Testing a local energy with a kink for a quadratic-plus-sextic potential on the line

(a) A particle on the line has H = −d²/dx² + V with V = x⁶/4 − 2x² (ħ²/2m = 1). E₀ is its lowest energy. It is claimed that ξ = exp(|x|/2 + 5x²/32 − 7|x|³/24) has Hξ/ξ ≥ C = −7/12 for x ≠ 0, and hence that E₀ ≥ C. Check the argument and its conclusion.
(b) As in (a), with V = x⁶/2 − 2x², ξ = exp(|x|/2 − x²/12 − 5|x|³/18) and C = −1/12.

Bounds are rounded outwards (lower ones down, upper ones up). Gaps and percentages come from the rounded numbers as printed.

(a) The ground state has no node, so work among even states. By symmetry all formulas are written for x > 0.

With W = −ξ′/ξ = 7x²/8 − 5x/16 − 1/2 and U = V + W′ − W²,
  W′ = 7x/4 − 5/16 and W² = 49x⁴/64 − 35x³/64 − 199x²/256 + 5x/16 + 1/4
  U = x⁶/4 − 49x⁴/64 + 35x³/64 − 313x²/256 + 23x/16 − 9/16
  U + 7/12 = (x − 4/3)²(x⁴/4 + 5409x³/8192 + 279x²/512 + 423x/512 + 3/256) + 157x⁵/24576 + 53x⁴/9216 ≥ 0
so the premise is right. But W jumps from 1/2 to −1/2 at the origin, which adds −δ(x) to U. The argument proves only H + δ(x) ≥ −7/12.

For real W(x), integrating ‖ψ′ + Wψ‖² by parts gives H = A†A + U, with A = d/dx + W and U = V + W′ − W² (W(0) = 0 leaves no boundary term). As A†A ≥ 0, E₀ ≥ inf U, and a number lies under U if the difference can be written with no negative term. With W = bx³ + ax, U = (1/4 − b²)x⁶ − 2abx⁴ + (−a² + 3b − 2)x² + a, and inf U is largest near a = −0.220 and b = 0.500. For W = x³/2 − x/4,
  W′ = 3x²/2 − 1/4 and W² = x⁶/4 − x⁴/4 + x²/16
  U = x⁴/4 − 9x²/16 − 1/4
  U + 17/30 = x⁴/4 − 9x²/16 + 19/60 = (1/4)(x² − 9/8)² + 1/3840 ≥ 0
so E₀ ≥ −17/30 > −0.567. That exceeds C, so the conclusion happens to be true.

Upper bound. The mean energy of any trial state is at least E₀. The state ψ = e^(−ax²/2) has ⟨xⁿ⁺²⟩/⟨xⁿ⟩ = (n + 1)/(2a), and kinetic energy a/2. So ⟨H⟩ = a/2 + 15/(32a³) − 1/a, which has a minimum near a = 0.976, and a = 1 gives E₀ ≤ 1/2 + 15/32 − 1 = −1/32 < −0.031.

A more flexible state does better. Take ψ = (1 + 3x²/2)φ with φ = e^(−7x²/8), so that ψ′/φ = 5x/4 − 21x³/8. Averaging over the normalized φ², ⟨xⁿ⁺²⟩/⟨xⁿ⟩ = 2(n + 1)/7, so ⟨x²⟩ = 2/7, ⟨x⁴⟩ = 12/49, ⟨x⁶⟩ = 120/343, ⟨x⁸⟩ = 240/343 and ⟨x¹⁰⟩ = 4320/2401. Then
  norm = ⟨9x⁴/4 + 3x² + 1⟩ = 27/49 + 6/7 + 1 = 118/49
  kinetic = ⟨441x⁶/64 − 105x⁴/16 + 25x²/16⟩ = 135/56 − 45/28 + 25/56 = 5/4
  potential = ⟨9x¹⁰/16 + 3x⁸/4 − 17x⁶/4 − 6x⁴ − 2x²⟩ = 2430/2401 + 180/343 − 510/343 − 72/49 − 4/7 = −4780/2401
and E₀ ≤ (5/4 − 4780/2401)/(118/49) = −7115/23128 < −0.307.

So −0.567 ≤ E₀ ≤ −0.307, a gap of 14% of the zero-point energy (1.81). Numerically (uncertified) E₀ ≈ −0.3700. On the same scale the lower bound misses it by 11%, and the upper bounds −0.031 and −0.307 by 19% and 3.5%. C ≈ −0.5833 lies below the numerical E₀ by 12% of that scale.

(b) With W = −ξ′/ξ = 5x²/6 + x/6 − 1/2 and U = V + W′ − W²,
  W′ = 5x/3 + 1/6 and W² = 25x⁴/36 + 5x³/18 − 29x²/36 − x/6 + 1/4
  U = x⁶/2 − 25x⁴/36 − 5x³/18 − 43x²/36 + 11x/6 − 1/12
  U + 1/12 = x(x − 7/6)²(x³/2 + 7x²/6 + 97x/72 + 727/576) + (1/64)x(x − 431/162)² + 1009x/209952 ≥ 0
so the premise is right. But W jumps from 1/2 to −1/2 at the origin, which adds −δ(x) to U. The argument proves only H + δ(x) ≥ −1/12.

With W = ax³, U = (1/2 − a²)x⁶ + (3a − 2)x², and inf U is largest near a = 0.667. For W = 2x³/3,
  W′ = 2x² and W² = 4x⁶/9
  U = x⁶/18
  U = x⁶/18 ≥ 0
so E₀ ≥ 0. That exceeds C, so the conclusion happens to be true.

Upper bound. The state ψ = e^(−ax²/2) has ⟨xⁿ⁺²⟩/⟨xⁿ⟩ = (n + 1)/(2a), and kinetic energy a/2. So ⟨H⟩ = a/2 + 15/(16a³) − 1/a, which has a minimum near a = 1.25, and a = 3/2 gives E₀ ≤ 3/4 + 5/18 − 2/3 = 13/36 < 0.362.

A more flexible state does better. Take ψ = (1 + x²)φ with φ = e^(−x²), so that ψ′/φ = −2x³. Averaging over the normalized φ², ⟨xⁿ⁺²⟩/⟨xⁿ⟩ = (n + 1)/4, so ⟨x²⟩ = 1/4, ⟨x⁴⟩ = 3/16, ⟨x⁶⟩ = 15/64, ⟨x⁸⟩ = 105/256 and ⟨x¹⁰⟩ = 945/1024. Then
  norm = ⟨x⁴ + 2x² + 1⟩ = 3/16 + 1/2 + 1 = 27/16
  kinetic = ⟨4x⁶⟩ = 15/16
  potential = ⟨x¹⁰/2 + x⁸ − 3x⁶/2 − 4x⁴ − 2x²⟩ = 945/2048 + 105/256 − 45/128 − 3/4 − 1/2 = −1495/2048
and E₀ ≤ (15/16 − 1495/2048)/(27/16) = 425/3456 < 0.123.

So 0.000 ≤ E₀ ≤ 0.123, a gap of 7.6% of the zero-point energy (1.61). Numerically (uncertified) E₀ ≈ 0.0680. On the same scale the lower bound misses it by 4.2%, and the upper bounds 0.362 and 0.123 by 18% and 3.4%. C ≈ −0.0833 lies below the numerical E₀ by 9.4% of that scale.